Dicke model of 50 qubits with a diamagnetic term and a direct dipole coupling

N = 50 qubits with Pauli matrices X, Y, Z couple to an untruncated mode through q = a + a† and y = ΣXᵢ/√N. In units of a's quantum,
H = a†a + 0.125ΣZᵢ + 0.1q² + 0.3qy + 0.25y².
Enclose the ground energy E over all spin sectors, and ⟨q²⟩.

Bounds are rounded outwards (lower ones down, upper ones up), and product states' energies are rounded up. Gaps come from the printed numbers.

With |A|² = A†A, a†a = |a − a†|²/4 + q²/4 − 1/2, so the commuting coordinates x = (q, y) have the potential xᵀKx/4, with K = [1.4, 0.6; 0.6, 1]. The qubits' splitting is Δ = 0.25. If their total spin were an oscillator (Holstein–Primakoff), the squared frequencies would be the eigenvalues of diag(1, 0.25)(K + diag(0, 0.25)), so z² − 1.7125z + 0.3475 = 0 and z ≈ 0.235, 1.48. The unrounded roots estimate E as (Σ√z − 1.25)/2 − 6.25 ≈ −6.02478. A product state with ⟨X⟩ = 0, and each mode in its best Gaussian state, gives E ≤ −5.90839. Ritz's method on 3321 permutation-symmetric states about it gives E ≤ −6.02458, a gain of C ≈ 0.116.

From below, subtract |A|²/4 for one operator A on each mode and each qubit, as if the ground state were a Gaussian in x.
For a: A = (a − a†) + 1.17q + 0.354y. Its commutator leaves (1.17 − 1)/2 = 0.085.
For a qubit: A = −icY + 0.491(X − y/√50) + (0.176q + 1.056y)/√50. Its own X has the weight 0.491 + (1.056 − 0.491)/50 = 0.5023, so c = 0.25/0.5023 ≈ 0.49771 makes the commutator supply 0.125Z. In the sum over the group, Σ(X − y/√N)² = N − y² and its cross terms cancel, so the group costs 50(c² + 0.491²)/4 ≤ 6.10996.
Let W's rows be the linear forms in x that end each A. What is left of K is
K + diag(0, 0.491²) − WᵀW = [0.000124, −0.000036; −0.000036, 0.000629].
That is positive semidefinite, with the nonzero pivots 1.2e-4, 6.2e-4, so E ≥ 0.085 − 6.10996 = −6.02496.

With more digits, and with parts of W left out:
restriction | lower bound | gap/C | time
no x in the mode's A (adiabatic) | −6.596 | 4.9 | 10 ms
W diagonal | −6.219 | 1.7 | 10 ms
no q in the qubits' A | −6.0343 | 0.084 | 10 ms
no y in the mode's A | −6.069 | 0.38 | 10 ms
no restriction | −6.02483 | 0.0022 | 10 ms
The oscillator estimate lies inside the enclosure.

Re-optimized squares give H + 0.01q² ≥ −6.01591 and H − 0.01q² ≥ −6.03391. Subtracting E ≤ −6.02458 and dividing shows 0.867 ≤ ⟨q²⟩ ≤ 0.933 in the ground state, where a's vacuum has 1.

With one thing changed, and C taken afresh in each row:
change | product state's energy (⟨X⟩ = 0) | oscillator estimate | E | gap/C
mode–qubit couplings × 0.25 | −5.90839 | −6.00511 | [−6.00517, −6.00487] | 0.0031
× 0.5 | −5.90839 | −6.00884 | [−6.00890, −6.00861] | 0.0029
× 0.75 | −5.90839 | −6.01528 | [−6.01533, −6.01506] | 0.0025
× 1.5 | −5.90839 | −6.05615 | [−6.05623, −6.05603] | 0.0014
× 2 | −5.90839 | −6.12179 | [−6.12210, −6.12189] | 9.8e-4
each N × 4 | −24.658392 | −24.774782 | [−24.774793, −24.774732] | 5.2e-4
each N × 20 | −124.658392 | −124.774782 | [−124.774788, −124.774772] | 1.4e-4